A sum of squares for eight Majorana fermions with six couplings

The γᵢ are Hermitian, with γᵢγⱼ + γⱼγᵢ = 2δᵢⱼ, and act on 16 states, of both fermion parities. A string is a Hermitian product such as iγ₁γ₂, and squares to 1. Enclose the lowest eigenvalue E₀ of
  (a) H = −3γ₁γ₂γ₄γ₈ − 3γ₁γ₄γ₅γ₇ + γ₁γ₄γ₆γ₈ + 4γ₁γ₆γ₇γ₈ − γ₂γ₃γ₆γ₇ + 2γ₃γ₄γ₇γ₈
  (b) H = −2γ₁γ₂γ₄γ₈ + 2γ₁γ₄γ₅γ₇ + 3γ₁γ₄γ₆γ₈ − γ₁γ₆γ₇γ₈ + 4γ₂γ₃γ₆γ₇ − 4γ₃γ₄γ₇γ₈
  (c) H = 2γ₁γ₂γ₄γ₈ − 2γ₁γ₄γ₅γ₇ + 3γ₁γ₄γ₆γ₈ + 3γ₁γ₆γ₇γ₈ − 4γ₂γ₃γ₆γ₇ + γ₃γ₄γ₇γ₈

Bounds are rounded outwards (lower ones down, upper ones up). Unless stated otherwise, percentages come from the rounded numbers as printed.

(a) Giving each term its own lowest eigenvalue, E₀ ≥ −14. The aim is to write the energy as a constant plus squares A†A, whose means cannot be negative. Take
  A₁ = 3 + 6γ₁γ₆γ₇γ₈ + γ₄γ₇ + 3γ₂γ₄γ₆γ₇
    A₁†A₁ = 55 + 36γ₁γ₆γ₇γ₈ + 18γ₂γ₄γ₆γ₇ + 12γ₁γ₄γ₆γ₈ − 36γ₁γ₂γ₄γ₈
  A₂ = 3γ₁γ₂γ₄γ₈ + 9γ₁γ₆γ₇γ₈ + 2γ₁γ₂γ₃γ₈ − 6γ₄γ₅γ₆γ₈
    A₂² = 130 − 54γ₂γ₄γ₆γ₇ + 36γ₁γ₂γ₅γ₆ − 36γ₂γ₃γ₆γ₇ − 108γ₁γ₄γ₅γ₇
Let W = 3A₁†A₁ + A₂², and compare it with the energy term by term:
operator | coefficient in W | in 36H
γ₁γ₂γ₄γ₈ | 3·(−36) = −108 | −108
γ₁γ₄γ₅γ₇ | −108 | −108
γ₁γ₄γ₆γ₈ | 3·12 = 36 | 36
γ₁γ₆γ₇γ₈ | 3·36 = 108 | 144
γ₂γ₃γ₆γ₇ | −36 | −36
γ₃γ₄γ₇γ₈ | 0 | 72
γ₂γ₄γ₆γ₇ | 3·18 − 54 = 0 | 0
γ₁γ₂γ₅γ₆ | 36 | 0
1 | 3·55 + 130 = 295 | 0
So 36H = W − 295 + 36γ₁γ₆γ₇γ₈ + 72γ₃γ₄γ₇γ₈ − 36γ₁γ₂γ₅γ₆. As ⟨W⟩ ≥ 0 and no string's mean exceeds 1 in size, E₀ ≥ (−295 − 36 − 72 − 36)/36 = −439/36 ≥ −12.1945.

For an upper bound, take the state with γ₁γ₄γ₅γ₇ = γ₁γ₂γ₄γ₈ = 1, γ₃γ₄γ₇γ₈ = γ₁γ₆γ₇γ₈ = −1. Only products of the fixed strings have nonzero means, so ⟨γ₁γ₄γ₆γ₈⟩ = ⟨γ₂γ₃γ₆γ₇⟩ = 0. This gives ⟨H⟩ = −3 − 3 + 4·(−1) + 2·(−1) = −12.

Hence −12.1945 ≤ E₀ ≤ −12, a gap of 1.6% of the trial energy's depth below the spectrum's mean (at 0). Numerically (uncertified) E₀ ≈ −12.1530, so the upper bound has 79% of the slack. Of the unrounded lower bound's slack in the ground state, in shares rounded to add up, the squares in turn hold 55%, 21%, and the leftover terms 24%.

(b) Term by term, E₀ ≥ −16. Take
  A₁ = 3 + 6γ₁γ₄γ₆γ₈ − 2γ₂γ₆ + 2γ₅γ₆γ₇γ₈ + 4γ₁γ₂γ₃γ₄γ₇γ₈
    A₁†A₁ = 69 + 36γ₁γ₄γ₆γ₈ + 12γ₅γ₆γ₇γ₈ − 24γ₁γ₂γ₄γ₈ + 24γ₁γ₄γ₅γ₇ + 48γ₂γ₃γ₆γ₇ − 8γ₂γ₅γ₇γ₈
  A₂ = 6 − 3γ₁γ₆γ₇γ₈ + 2γ₂γ₅γ₇γ₈ − 3γ₅γ₆γ₇γ₈
    A₂² = 58 − 36γ₁γ₆γ₇γ₈ + 24γ₂γ₅γ₇γ₈ − 36γ₅γ₆γ₇γ₈ + 12γ₁γ₂γ₅γ₆
Let W = 3A₁†A₁ + A₂²:
operator | in W | in 36H
γ₁γ₂γ₄γ₈ | 3·(−24) = −72 | −72
γ₁γ₄γ₅γ₇ | 3·24 = 72 | 72
γ₁γ₄γ₆γ₈ | 3·36 = 108 | 108
γ₁γ₆γ₇γ₈ | −36 | −36
γ₂γ₃γ₆γ₇ | 3·48 = 144 | 144
γ₃γ₄γ₇γ₈ | 0 | −144
γ₅γ₆γ₇γ₈ | 3·12 − 36 = 0 | 0
γ₂γ₅γ₇γ₈ | 3·(−8) + 24 = 0 | 0
γ₁γ₂γ₅γ₆ | 12 | 0
1 | 3·69 + 58 = 265 | 0
So 36H = W − 265 − 144γ₃γ₄γ₇γ₈ − 12γ₁γ₂γ₅γ₆. Thus E₀ ≥ (−265 − 144 − 12)/36 = −421/36 ≥ −11.6945.

For an upper bound, start from the uniform mixture with γ₁γ₄γ₅γ₇ = γ₁γ₄γ₆γ₈ = −1, γ₃γ₄γ₇γ₈ = 1. With c = cos θ and s = sin θ, U = exp(iθG/2) has U†PU = cP + i·sPG if P anticommutes with G. Apply U in turn for
  G = iγ₁γ₂γ₃γ₄γ₅γ₆, c₁ = 4/5, s₁ = −3/5
  G = iγ₂γ₆, c₂ = 4/5, s₂ = −3/5
Only products of the fixed strings have nonzero means in the starting state, so ⟨γ₁γ₂γ₄γ₈⟩ = −c₁s₂ = 12/25, ⟨γ₁γ₄γ₅γ₇⟩ = −c₁ = −4/5, ⟨γ₁γ₄γ₆γ₈⟩ = −c₁c₂ = −16/25, ⟨γ₁γ₆γ₇γ₈⟩ = 0, ⟨γ₂γ₃γ₆γ₇⟩ = s₁ = −3/5, ⟨γ₃γ₄γ₇γ₈⟩ = 1. This gives ⟨H⟩ = −2·(12/25) + 2·(−4/5) + 3·(−16/25) + 4·(−3/5) − 4 = −10.88.

Hence −11.6945 ≤ E₀ ≤ −10.88, a gap of 7.5% of the trial energy's depth below the spectrum's mean (at 0). Numerically E₀ ≈ −11.5746, so the upper bound has 85% of the slack. The squares hold 71%, 29%, and the leftover terms 0%.

(c) Term by term, E₀ ≥ −15. Take
  A₁ = 4 + γ₁γ₂γ₄γ₈ + 2γ₁γ₄γ₆γ₈ + 3γ₁γ₆γ₇γ₈ − γ₁γ₂γ₃γ₄γ₅γ₆
    A₁†A₁ = 31 + 8γ₁γ₂γ₄γ₈ + 16γ₁γ₄γ₆γ₈ + 24γ₁γ₆γ₇γ₈ − 6γ₂γ₄γ₆γ₇ − 2γ₃γ₅γ₆γ₈ − 4γ₂γ₃γ₅γ₈
  A₂ = 4 − 2γ₁γ₄γ₅γ₇ − 4γ₂γ₃γ₆γ₇ + γ₁γ₂γ₃γ₄γ₇γ₈ + γ₁γ₃γ₄γ₆γ₇γ₈
    A₂†A₂ = 38 − 16γ₁γ₄γ₅γ₇ − 32γ₂γ₃γ₆γ₇ + 4γ₂γ₃γ₅γ₈ + 4γ₃γ₅γ₆γ₈ + 8γ₁γ₄γ₆γ₈ + 8γ₁γ₂γ₄γ₈
  A₃ = γ₂γ₃γ₆γ₇ − 3γ₄γ₅γ₆γ₈ + 3γ₂γ₅γ₇γ₈
    A₃² = 19 − 6γ₃γ₅γ₆γ₈ + 18γ₂γ₄γ₆γ₇
Let W = 3A₁†A₁ + 3A₂†A₂ + A₃²:
operator | in W | in 24H
γ₁γ₂γ₄γ₈ | 3·8 + 3·8 = 48 | 48
γ₁γ₄γ₅γ₇ | 3·(−16) = −48 | −48
γ₁γ₄γ₆γ₈ | 3·16 + 3·8 = 72 | 72
γ₁γ₆γ₇γ₈ | 3·24 = 72 | 72
γ₂γ₃γ₆γ₇ | 3·(−32) = −96 | −96
γ₃γ₄γ₇γ₈ | 0 | 24
γ₂γ₄γ₆γ₇ | 3·(−6) + 18 = 0 | 0
γ₃γ₅γ₆γ₈ | 3·(−2) + 3·4 − 6 = 0 | 0
γ₂γ₃γ₅γ₈ | 3·(−4) + 3·4 = 0 | 0
1 | 3·31 + 3·38 + 19 = 226 | 0
So 24H = W − 226 + 24γ₃γ₄γ₇γ₈. Thus E₀ ≥ (−226 − 24)/24 = −125/12 ≥ −10.4167.

For an upper bound, start from the uniform mixture with γ₂γ₃γ₆γ₇ = 1, γ₃γ₄γ₇γ₈ = γ₁γ₆γ₇γ₈ = −1. Apply U in turn for
  G = iγ₄γ₇, c₁ = 12/13, s₁ = 5/13
  G = iγ₁γ₃γ₄γ₆γ₇γ₈, c₂ = 15/17, s₂ = 8/17
  G = iγ₁γ₂γ₃γ₄γ₅γ₆, c₃ = 24/25, s₃ = 7/25
Then ⟨γ₁γ₂γ₄γ₈⟩ = −c₁s₂c₃ = −2304/5525, ⟨γ₁γ₄γ₅γ₇⟩ = c₁c₂s₃ = 252/1105, ⟨γ₁γ₄γ₆γ₈⟩ = −s₁c₃ = −24/65, ⟨γ₁γ₆γ₇γ₈⟩ = −c₁ = −12/13, ⟨γ₂γ₃γ₆γ₇⟩ = c₁c₂c₃ = 864/1105, ⟨γ₃γ₄γ₇γ₈⟩ = −1. This gives ⟨H⟩ = 2·(−2304/5525) − 2·(252/1105) + 3·(−24/65) + 3·(−12/13) − 4·(864/1105) − 1 ≤ −9.2946.

Hence −10.4167 ≤ E₀ ≤ −9.2946, a gap of 12% of the trial energy's depth below the spectrum's mean (at 0). Numerically E₀ ≈ −10.2906, so the upper bound has 89% of the slack. The squares hold 22%, 22%, 56%, and the leftover terms 0%.